H in an anisotropic trap, odd in z: a two-sided bound from Temple's inequality, and the terms that raise the lower bound

An electron moves at distance r from a charge 1 fixed at the origin, and at distance ρ from the z axis. A harmonic trap centred on the origin has frequency 0.08 along z and 0.025 across. E is the lowest level with angular momentum 0 about the z axis that is odd in z. In atomic units
  H = −∇²/2 + V, with V = −1/r + ρ²/3200 + 2z²/625.
The task is to bound E from both sides, without a basis set. Proved bounds are rounded outwards at each step, starting from unrounded values. The window and the final percentages come from the printed energies, and a number after “at most” is rounded up.

The configurations are 0 ≤ ρ ≤ r, and V = −1/r + 2r²/625 − 231ρ²/80000. The lowest state is unique and has no nodes beyond those that its symmetry forces, so it is χ times a function of r and ρ, where χ = z. As ∇²χ = 0, ∇²(χf) = χΔf, where Δf = ∇²f + 2∇χ·∇f/χ. Then
  |∇r|² = 1, |∇ρ|² = 1, ∇r·∇ρ = ρ/r, Δr = 4/r, Δρ = 1/ρ.

Let E₁ be the next level among states of this form, or the start of their continuum if there is none. On these states (H − E)(H − E₁) ≥ 0, as no level lies between. For a trial state with mean ⟨H⟩ < E₁ and variance σ² = ⟨H²⟩ − ⟨H⟩², that gives
  ⟨H⟩ − σ²/(E₁ − ⟨H⟩) ≤ E ≤ ⟨H⟩ (Temple's inequality).
E₁ may be replaced by a proved lower bound that is still above ⟨H⟩, but not by a variational estimate, which is too high. So first bound E₁ from below.

Share the kinetic energy between K = −κ∇²/2 − 1/r and L = −η²∇²/2 + ρ²/3200 + 2z²/625, with κ + η² = 1.
Take K first. This is hydrogen-like, with levels −1/(2κn²), and among all states with this symmetry there is one with n = 2 below those with n = 3. So its two lowest levels are at least K₀ = −1/(8κ) and K₁ = −1/(18κ).
Now take L. This is an oscillator with frequencies 0.025η across the axis and 0.08η along it. So its two lowest levels are at least L₀ = 0.145η and L₁ = 0.195η.
By Weyl's inequality, E₁ is at least K₁ + L₀ and at least K₀ + L₁. Scan η from 0 to 0.95 in steps of 0.05. Some of the results, including the best, are:
  η | K₁ + L₀ | K₀ + L₁
  0 | −0.056 | −0.125
  0.3 | −0.018 | −0.079
  0.6 | 0.000 | −0.079
  0.9 | −0.162 | −0.483
The best is η = 0.6, which proves E₁ ≥ 0.000.

Another way is to use 1/r ≤ 1/ρ, where ρ is the distance from the axis, and leave out the trap across it. The motions along and across the axis then separate. Across it, there is a two-dimensional hydrogen-like atom, with levels −1/(2n²), and with this angular momentum the lowest two have n = 1/2 and 3/2, and are −2 and −2/9. Along it, there is an oscillator of frequency 0.08, whose two lowest levels of this symmetry are 0.12 and 0.28. Exciting one or the other gives at least −0.103 or −1.720, which proves E₁ ≥ −1.720.

The better of these is E₁ ≥ 0. Now take ψ = χP exp(−S). For any function g,
  H(χg exp(−S)) = χ(Wg + ∇S·∇g − Δg/2) exp(−S), with W = V + ΔS/2 − |∇S|²/2.
The variance is the mean square of Hψ/ψ − ⟨H⟩, the deviation of the local energy. Each round shows how much of it lies in a few regions, but chooses its term by scanning a fixed list of 20 terms for P and 3 for S, with S limited to three terms in all. A constant in a denominator is tried at two values, and the better is used. Terms are ranked by the lower bound that they give. The best term, one of the next four, the one with the lowest ⟨H⟩ and a few drawn at random are shortlisted and optimized more thoroughly, and the best of them is kept. A large variational calculation, which is no part of the proof, is done first to set the regions and the constants, to measure gains and to judge when to stop.
The tables below are only computed. Those of the shortlists use unrounded values, and leave out near-ties with the best. For each state that is kept, P is optimized again after S is rounded, and ⟨H⟩ and σ² are enclosed by quadrature with rigorous error bounds.

Start with S = 0.6r and P = 1. The local energy is
  W = 0.2/r − 0.18 + 0.0032r² − 0.0028875ρ²,
so its mean and variance follow from those of its terms, which are shown rounded:
  term | mean | covariances with the terms so far
  1/r | 0.3000 | 0.03000
  r² | 20.83 | −2.083, 376.2
  ρ² | 8.33 | −0.833, 150.5, 115.7
Then ⟨H⟩ ≈ −0.07740 and σ² ≤ 0.00154. Temple's correction is at most 0.00154/0.0773 ≤ 0.0200, which proves −0.0974 ≤ E ≤ −0.0773.

Round 1. Of four regions, which may overlap, those with the most variance are:
  region | probability | share of σ² | mean deviation there
  r < 2 | 10% | 24% | 0.041
  r > 6 | 16% | 55% | 0.040
  ρ < 0.8 | 10% | 23% | 0.026
With S = αr, some shortlisted terms for P have these values of ∇S·∇g − Δg/2:
  g = r²: 2αr − 5
  g = ρ⁴/r³: −8ρ²/r³ + 12ρ⁴/r⁵ + αρ⁴/r⁴
  g = r² − ρ²: −3 + 2αr − 2αρ²/r
  g = rρ²: −2r − 4ρ²/r + 3αρ²
With all the parameters optimized again for each shortlisted term:
  term | its coefficient | ⟨H⟩ | σ² | lower bound
  r² − ρ² in S | 0.017 | −0.080790 | 1.86×10⁻⁴ | −0.08309
  r² in P | −0.0059 | −0.079635 | 6.65×10⁻⁴ | −0.08798
  ρ⁴/r³ in P | 0.022 | −0.077728 | 0.00141 | −0.0959
  r² − ρ² in P | −0.0073 | −0.080488 | 4.46×10⁻⁴ | −0.08603
  rρ² in P | −0.00047 | −0.077097 | 0.00149 | −0.0964
Keep r² − ρ² in S. Rounded, S = 0.51r + 0.017(r² − ρ²) and P = 1.
Then ⟨H⟩ ≈ −0.080817 and σ² ≤ 1.85×10⁻⁴. Temple's correction is at most 1.85×10⁻⁴/0.0808 ≤ 0.00229, which proves −0.08311 ≤ E ≤ −0.08081.

Round 2. Of four regions, which may overlap, those with the most variance are:
  region | probability | share of σ² | mean deviation there
  r > 6 | 15% | 57% | 0.021
  ρ < 0.8 | 9% | 11% | −0.009
  ρ > 5 | 10% | 44% | 0.024
With S = αr + β(r² − ρ²), some shortlisted terms for P have these values of ∇S·∇g − Δg/2:
  g = 1/(10 + r): 2/(r(10 + r)²) − α/(10 + r)² − 2βr/(10 + r)² + 2βρ²/(r(10 + r)²) − 1/(10 + r)³
  g = ρ²/(2 + r): −2/(2 + r) + 2αρ²/(r(2 + r)) + 4ρ²/(r(2 + r)²) − αρ²/(2 + r)² − 2βrρ²/(2 + r)² + 2βρ⁴/(r(2 + r)²) − ρ²/(2 + r)³
  g = ρ²: 2αρ²/r − 2
  g = 1/(10 + r²): 5/(10 + r²)² − 2αr/(10 + r²)² − 4βr²/(10 + r²)² + 4βρ²/(10 + r²)² − 4r²/(10 + r²)³
With all the parameters optimized again for each shortlisted term:
  term | its coefficient | ⟨H⟩ | σ² | lower bound
  1/(10 + r) in P | −5.5 | −0.0814658 | 8.39×10⁻⁵ | −0.082496
  ρ²/(2 + r) in P | −0.063 | −0.0816385 | 2.82×10⁻⁵ | −0.081984
  r² in S | 0.0096 | −0.0816669 | 2.68×10⁻⁵ | −0.081996
  ρ² in P | −0.0065 | −0.0815939 | 4.78×10⁻⁵ | −0.082179
  1/(10 + r²) in P | −2.5 | −0.0814516 | 8.88×10⁻⁵ | −0.082542
  ρ² in S | 0.0096 | −0.0816668 | 2.69×10⁻⁵ | −0.081996
Keep ρ²/(2 + r) in P, although r² in S gives a lower ⟨H⟩. Rounded, S = 0.472r + 0.0234(r² − ρ²) and P = 1 − 0.06ρ²/(2 + r).
Then ⟨H⟩ ≈ −0.0816159 and σ² ≤ 3.07×10⁻⁵. Temple's correction is at most 3.07×10⁻⁵/0.0816 ≤ 3.77×10⁻⁴, which proves −0.081993 ≤ E ≤ −0.081615.

Round 3. Of four regions, which may overlap, those with the most variance are:
  region | probability | share of σ² | mean deviation there
  r > 6 | 12% | 55% | 0.007
  ρ < 0.8 | 9% | 20% | −0.0002
  ρ > 5 | 8% | 45% | 0.010
With S = αr + β(r² − ρ²), some shortlisted terms for P have these values of ∇S·∇g − Δg/2:
  g = ρ⁶/r⁵: −18ρ⁴/r⁵ + 25ρ⁶/r⁷ + αρ⁶/r⁶ − 10βρ⁶/r⁵ + 10βρ⁸/r⁷
  g = rρ⁴: −8rρ² − 6ρ⁴/r + 5αρ⁴ + 2βrρ⁴ − 2βρ⁶/r
  g = r² − ρ²: −3 + 2αr − 2αρ²/r + 4βr² − 4βρ²
  g = r²: −5 + 2αr + 4βr² − 4βρ²
  g = r²ρ²: −2r² − 9ρ² + 4αrρ² + 4βr²ρ² − 4βρ⁴
With all the parameters optimized again for each shortlisted term:
  term | its coefficient | ⟨H⟩ | σ² | lower bound
  r² in S | 0.0054 | −0.0816990 | 1.56×10⁻⁵ | −0.081890
  ρ⁶/r⁵ in P | 0.0023 | −0.0816514 | 2.59×10⁻⁵ | −0.081969
  rρ⁴ in P | no gain (meaning under about 1% of what is left to gain)
  r² − ρ² in P | −0.0054 | −0.0816847 | 1.46×10⁻⁵ | −0.081864
  r² in P | −0.0030 | −0.0816893 | 1.54×10⁻⁵ | −0.081877
  r²ρ² in P | −0.0000063 | −0.0816543 | 2.53×10⁻⁵ | −0.081964
Keep r² − ρ² in P, although r² in S gives a lower ⟨H⟩. Rounded, S = 0.477r + 0.016(r² − ρ²) and P = 1 − 0.057ρ²/(2 + r) − 0.0055(r² − ρ²).
Then ⟨H⟩ ≈ −0.0816840 and σ² ≤ 1.48×10⁻⁵. Temple's correction is at most 1.48×10⁻⁵/0.0816 ≤ 1.82×10⁻⁴, which proves −0.081866 ≤ E ≤ −0.081683.

Round 4. Of four regions, which may overlap, those with the most variance are:
  region | probability | share of σ² | mean deviation there
  r > 6 | 12% | 50% | 0.0055
  ρ < 0.8 | 10% | 25% | 0.0016
  ρ > 5 | 7% | 42% | 0.0072
With S = αr + β(r² − ρ²), some shortlisted terms for P have these values of ∇S·∇g − Δg/2:
  g = ρ⁴/r³: −8ρ²/r³ + 12ρ⁴/r⁵ + αρ⁴/r⁴ − 6βρ⁴/r³ + 6βρ⁶/r⁵
  g = ρ⁴/r²: −8ρ²/r² + 9ρ⁴/r⁴ + 2αρ⁴/r³ − 4βρ⁴/r² + 4βρ⁶/r⁴
With all the parameters optimized again for each shortlisted term:
  term | its coefficient | ⟨H⟩ | σ² | lower bound
  ρ⁴/r³ in P | 0.0024 | −0.0816914 | 1.34×10⁻⁵ | −0.081855
  ρ⁴/r² in P | −0.00053 | −0.0816927 | 1.35×10⁻⁵ | −0.081858
  ρ² in S | 0.0080 | −0.0817160 | 6.69×10⁻⁶ | −0.081798
Keep ρ² in S. Rounded, S = 0.492r + 0.032(r² − ρ²) + 0.008ρ² and P = 1 + 0.002ρ²/(2 + r) + 0.015(r² − ρ²).
Then ⟨H⟩ ≈ −0.08171592 and σ² ≤ 6.75×10⁻⁶. Temple's correction is at most 6.75×10⁻⁶/0.0817 ≤ 8.27×10⁻⁵, which proves −0.0817987 ≤ E ≤ −0.0817159.

Round 5. Of four regions, which may overlap, those with the most variance are:
  region | probability | share of σ² | mean deviation there
  r < 2 | 9% | 11% | 0.0011
  r > 6 | 11% | 49% | 0.0003
  ρ > 5 | 7% | 48% | −0.0018
With S = αr + β(r² − ρ²) + γρ², some shortlisted terms for P have these values of ∇S·∇g − Δg/2:
  g = r²: −5 + 2αr + 4βr² − 4βρ² + 4γρ²
  g = r: −2/r + α + 2βr − 2βρ²/r + 2γρ²/r
  g = 1/(2 + r): 2/(r(2 + r)²) − α/(2 + r)² − 2βr/(2 + r)² + 2βρ²/(r(2 + r)²) − 2γρ²/(r(2 + r)²) − 1/(2 + r)³
With all the parameters optimized again for each shortlisted term:
  term | its coefficient | ⟨H⟩ | σ² | lower bound
  ρ²/(10 + r) in P | 0.14 | −0.08172371 | 2.25×10⁻⁶ | −0.0817513
  r² in P | 0.0086 | −0.08172649 | 1.36×10⁻⁶ | −0.0817431
  r in P | 0.072 | −0.08172342 | 3.05×10⁻⁶ | −0.0817607
  1/(2 + r) in P | 0.29 | −0.08172848 | 1.36×10⁻⁶ | −0.0817451
  ρ⁴/(2 + r)² in P | 0.0046 | −0.08172932 | 9.30×10⁻⁷ | −0.0817407
Keep ρ⁴/(2 + r)² in P. Rounded, S = 0.494r + 0.0327(r² − ρ²) + 0.0096ρ² and P = 1 + 0.005ρ²/(2 + r) + 0.017(r² − ρ²) + 0.0047ρ⁴/(2 + r)².
Then ⟨H⟩ ≈ −0.08172934 and σ² ≤ 9.35×10⁻⁷. Temple's correction is at most 9.35×10⁻⁷/0.0817 ≤ 1.15×10⁻⁵, which proves −0.0817409 ≤ E ≤ −0.0817293.

Round 6. Of four regions, which may overlap, those with the most variance are:
  region | probability | share of σ² | mean deviation there
  r < 2 | 9% | 27% | 0.0007
  r > 6 | 11% | 30% | 0.0003
  ρ < 0.8 | 10% | 15% | 0.0002
With S = αr + β(r² − ρ²) + γρ², some shortlisted terms for P have these values of ∇S·∇g − Δg/2:
  g = ρ²: −2 + 2αρ²/r + 4γρ²
  g = r²ρ²: −2r² − 9ρ² + 4αrρ² + 4βr²ρ² − 4βρ⁴ + 4γr²ρ² + 4γρ⁴
  g = 1/(30 + r²): 5/(30 + r²)² − 2αr/(30 + r²)² − 4βr²/(30 + r²)² + 4βρ²/(30 + r²)² − 4γρ²/(30 + r²)² − 4r²/(30 + r²)³
  g = ρ⁴/r²: −8ρ²/r² + 9ρ⁴/r⁴ + 2αρ⁴/r³ − 4βρ⁴/r² + 4βρ⁶/r⁴ + 8γρ⁴/r² − 4γρ⁶/r⁴
With all the parameters optimized again for each shortlisted term:
  term | its coefficient | ⟨H⟩ | σ² | lower bound
  ρ² in P | 0.0047 | −0.08172945 | 5.34×10⁻⁷ | −0.0817360
  r²ρ² in P | −0.0000076 | −0.08172934 | 8.84×10⁻⁷ | −0.0817402
  1/(2 + r) in P | 0.17 | −0.08172995 | 3.57×10⁻⁷ | −0.0817343
  1/(30 + r²) in P | −2.6 | −0.08172986 | 3.45×10⁻⁷ | −0.0817341
  ρ²/(r(10 + r)) in P | −0.043 | −0.08172970 | 6.45×10⁻⁷ | −0.0817376
  ρ⁴/r² in P | −0.0018 | −0.08172979 | 6.14×10⁻⁷ | −0.0817373
Keep 1/(30 + r²) in P, although 1/(2 + r) in P gives a lower ⟨H⟩. Rounded, S = 0.4974r + 0.031(r² − ρ²) + 0.0089ρ² and P = 1 − 0.005ρ²/(2 + r) + 0.0123(r² − ρ²) + 0.0034ρ⁴/(2 + r)² − 2.8/(30 + r²).
Then ⟨H⟩ ≈ −0.081729798 and σ² ≤ 3.57×10⁻⁷. Temple's correction is at most 3.57×10⁻⁷/0.0817 ≤ 4.37×10⁻⁶, which proves −0.08173417 ≤ E ≤ −0.08172979.
Only six rounds were planned, so stop here.

The window is 4.4×10⁻⁶ wide. The large variational calculation gives E ≈ −0.08173046 and E₁ ≤ 0.062 (computed). So 85% of the window lies below E, and a better bound on E₁ could cut Temple's correction by at most 44%.